Handy–Bessis bounds for the well x⁶ + 0.5x³ − 10x

A particle on the whole line has H = p² + V, with V = x⁶ + 0.5x³ − 10x and ħ = 2m = 1. Bound the lowest level, E₀.

Bounds, including derived ones, are rounded outwards (lower ones down, upper ones up). Widths come from the printed numbers.

The lowest state has no node, so μₜ = ∫xᵗψ dx are the moments of a positive measure. For a test function h, (H − E)h = R with
  R = −h″ + (x⁶ + 0.5x³ − 10x − E)h.
At E = E₀, ∫Rψ dx = 0. Taking h = xᵗ gives
  μₜ₊₆ + 0.5μₜ₊₃ − 10μₜ₊₁ − Eμₜ − t(t − 1)μₜ₋₂ = 0
With μ₀ = 1, in terms of E, μ₁, μ₂, μ₃, μ₄ and μ₅,
  μ₆ = E + 10μ₁ − 0.5μ₃
  μ₇ = Eμ₁ + 10μ₂ − 0.5μ₄
  μ₈ = 2 + Eμ₂ + 10μ₃ − 0.5μ₅
  μ₉ = −0.5E + μ₁ + 0.25μ₃ + Eμ₃ + 10μ₄

Their Hankel matrix must be positive. For instance,
  μ₄μ₆ − μ₅² = Eμ₄ + 10μ₁μ₄ − 0.5μ₃μ₄ − μ₅² ≥ 0
  μ₆μ₈ − μ₇² = 2E + 20μ₁ + E²μ₂ − μ₃ + 10Eμ₃ − 0.5Eμ₅ − E²μ₁² − 10Eμ₁μ₂ + 100μ₁μ₃ + Eμ₁μ₄ − 5μ₁μ₅ − 100μ₂² − 0.5Eμ₂μ₃ + 10μ₂μ₄ − 5μ₃² + 0.25μ₃μ₅ − 0.25μ₄² ≥ 0
Where that fails, some h has R > 0, which the integral above forbids at E₀. At E = −7,
  h = x⁴ − 4x³ + 4x² − x + 2.4
  h″ = 12x² − 24x + 8
  R = x¹⁰ − 4x⁹ + 4x⁸ − 0.5x⁷ + 0.4x⁶ − 8x⁵ + 46.5x⁴ − 66.8x³ + 26x² − 7x + 8.8
R is positive, with minimum 0.26 at x ≈ 1.06. As h > 0 too, the local energy E + R/h exceeds E, and E₀ > −7 (Barta).
At E = −3.6,
  h = x⁸ − 2x⁷ − 5x⁶ + 7x⁵ + 12x⁴ − 4x³ − 8x² − 13x − 3.2
  h″ = 56x⁶ − 84x⁵ − 150x⁴ + 140x³ + 144x² − 24x − 16
  R = x¹⁴ − 2x¹³ − 5x¹² + 7.5x¹¹ + 11x¹⁰ − 16.5x⁹ + 19.1x⁸ + 35.8x⁷ − 149.2x⁶ − 14.8x⁵ + 226.7x⁴ − 76x³ − 42.8x² + 9.2x + 4.48
R is positive, with minimum 0.48 at x ≈ 0.543. Here h changes sign at x ≈ −0.284 and 1.79. Kept only where h < 0, so that hR < 0, the test function is a trial state of energy below E, so E₀ < −3.6.
The table has the best bounds found as more moments are used, each with an exactly checked h. Diagonalization guides the search for E. The interval's width is relative to the first excitation energy, E₁ − E₀ ≈ 7.14.

moments up to | matrix size | E₀ | width | seconds
x⁶ | 4 | ≥ −8.6 | — | 0.01
x⁸ | 5 | ≥ −8.6 | — | 0.02
x¹⁰ | 6 | ≥ −6.3 | — | 0.02
x¹² | 7 | [−5.4, −0.5] | 0.69 | 0.03
x¹⁴ | 8 | [−5.2, −3.79] | 0.20 | 0.03
x¹⁶ | 9 | [−4.52, −3.79] | 0.10 | 0.03
x²⁰ | 11 | [−4.37, −4.259] | 0.016 | 0.05
x²⁴ | 13 | [−4.297, −4.279] | 0.0025 | 0.07
x²⁸ | 15 | [−4.2903, −4.2875] | 3.9×10⁻⁴ | 0.1
x³² | 17 | [−4.28965, −4.28926] | 5.5×10⁻⁵ | 0.1
x⁴⁰ | 21 | [−4.2893658, −4.289358] | 1.1×10⁻⁶ | 0.3

Any positive factor may multiply both the measure and the test function, which changes the recursion. With moments up to x²⁰, and factors scaled to the diagonalized state's size:

factor | E₀ | width
exp(−0.1x²) | [−4.36, −4.264] | 0.013
exp(−0.3x²) | [−4.328, −4.258] | 0.0098
exp(−0.7x²) | [−4.300, −4.258] | 0.0059
exp(−0.04x⁴) | [−4.321, −4.278] | 0.0060
exp(−0.1x⁴) | [−4.2937, −4.2859] | 0.0011
exp(−0.3x⁴) | ≤ −4.249 | —

With the factor exp(−0.1x⁴),
  R = −h″ + 0.8x³h′ + (0.84x⁶ + 0.5x³ + 1.2x² − 10x − E)h
  0.84μₜ₊₆ + 0.5μₜ₊₃ + 0.4(2t + 3)μₜ₊₂ − 10μₜ₊₁ − Eμₜ − t(t − 1)μₜ₋₂ = 0
At E = −4.6,
  h = x⁶ − x⁵ − 4x⁴ + 6x² + 4.9x + 2.66
  h′ = 6x⁵ − 5x⁴ − 16x³ + 12x + 4.9
  h″ = 30x⁴ − 20x³ − 48x² + 12
  R = 0.84x¹² − 0.84x¹¹ − 3.36x¹⁰ + 0.5x⁹ + 10.54x⁸ − 13.084x⁷ − 0.7656x⁶ + 38.4x⁵ − 29.15x⁴ − 28.87x³ + 29.792x² − 4.06x + 0.236
R is positive, with minimum 0.051 at x ≈ 0.936. Also h > 0, so E₀ > −4.6.
At E = −4.16,
  h = x⁸ − 3x⁷ − 3x⁶ + 9x⁵ + 9.8x⁴ − 4x³ − 13x² − 18.9x − 6.1
  h′ = 8x⁷ − 21x⁶ − 18x⁵ + 45x⁴ + 39.2x³ − 12x² − 26x − 18.9
  h″ = 56x⁶ − 126x⁵ − 90x⁴ + 180x³ + 117.6x² − 24x − 26
  R = 0.84x¹⁴ − 2.52x¹³ − 2.52x¹² + 8.06x¹¹ + 14.332x¹⁰ − 35.26x⁹ + 9.74x⁸ + 53.344x⁷ − 122.484x⁶ + 44.54x⁵ + 124.918x⁴ − 107.49x³ + 10x² + 6.376x + 0.624
R is positive, with minimum 0.14 at x ≈ 0.641. Here h changes sign at x ≈ −0.418 and 2.18, so E₀ < −4.16.

moments up to | E₀ with this factor | width | seconds
x⁶ | ≥ −7.5 | — | 0.01
x⁸ | [−7.2, 10.8] | 2.5 | 0.02
x¹⁰ | [−5.8, −1.5] | 0.60 | 0.02
x¹² | [−4.53, −3.0] | 0.21 | 0.03
x¹⁴ | [−4.53, −4.19] | 0.048 | 0.03
x¹⁶ | [−4.35, −4.254] | 0.013 | 0.04
x²⁰ | [−4.2937, −4.2859] | 0.0011 | 0.07
x²⁴ | [−4.28949, −4.2888] | 9.7×10⁻⁵ | 0.1
x²⁸ | [−4.289396, −4.289356] | 5.6×10⁻⁶ | 0.2
x³² | [−4.2893644, −4.2893609] | 4.9×10⁻⁷ | 0.2
x⁴⁰ | [−4.28936327, −4.28936325] | 2.8×10⁻⁹ | 0.5

E₀ is concave in the coefficient of x³ in V, with slope ⟨x³⟩. The same method gives E₀ ≥ −4.4895955 at 0.3 and E₀ ≥ −4.0969847 at 0.7. The chords to E₀ ≤ −4.28936325 at 0.5 put ⟨x³⟩ in [0.961, 1.002], and diagonalization gives 0.981.

Let E* be the lowest level for V = x⁶ + 0.5x³ − 5x. With test functions exp(−0.1x⁴) h,
  R = −h″ + 0.8x³h′ + (0.84x⁶ + 0.5x³ + 1.2x² − 5x − E)h
  0.84μₜ₊₆ + 0.5μₜ₊₃ + 0.4(2t + 3)μₜ₊₂ − 5μₜ₊₁ − Eμₜ − t(t − 1)μₜ₋₂ = 0
  μ₆ = (50E + 250μ₁ − 60μ₂ − 25μ₃)/42
  μ₇ = (50Eμ₁ + 250μ₂ − 100μ₃ − 25μ₄)/42
  μ₈ = (100 + 50Eμ₂ + 250μ₃ − 140μ₄ − 25μ₅)/42
At E = −0.7,
  h = x⁶ + x⁵ − 4.5x⁴ − 8x³ + 3x² + 16x + 12
  h′ = 6x⁵ + 5x⁴ − 18x³ − 24x² + 6x + 16
  h″ = 30x⁴ + 20x³ − 54x² − 48x + 6
  R = 0.84x¹² + 0.84x¹¹ − 3.78x¹⁰ − 6.22x⁹ + 9.02x⁸ + 11.39x⁷ − 18.02x⁶ − 4.1x⁵ + 23.25x⁴ − 2.6x³ − 9.5x² − 0.8x + 2.4
R is positive, with minimum 0.15 at x ≈ 0.647. Also h > 0, so E* > −0.7.
At E = 0.5,
  h = x⁶ − 6x⁵ + 3x⁴ + 30x³ + 5x² − 50x − 28
  h′ = 6x⁵ − 30x⁴ + 12x³ + 90x² + 10x − 50
  h″ = 30x⁴ − 120x³ + 36x² + 180x + 10
  R = 0.84x¹² − 5.04x¹¹ + 2.52x¹⁰ + 25.7x⁹ + 7.2x⁸ − 76.7x⁷ + 34.18x⁶ + 98.5x⁵ − 192.5x⁴ − 34x³ + 177.9x² − 15x + 4
R is positive, with minimum 3.5 at x ≈ 1.26. Here h changes sign at x ≈ −0.662 and 1.59, so E* < 0.5.
Moments up to x⁴⁰ put E* in [−0.50412998, −0.50412996], and E* − E₀ in [3.78523327, 3.78523331].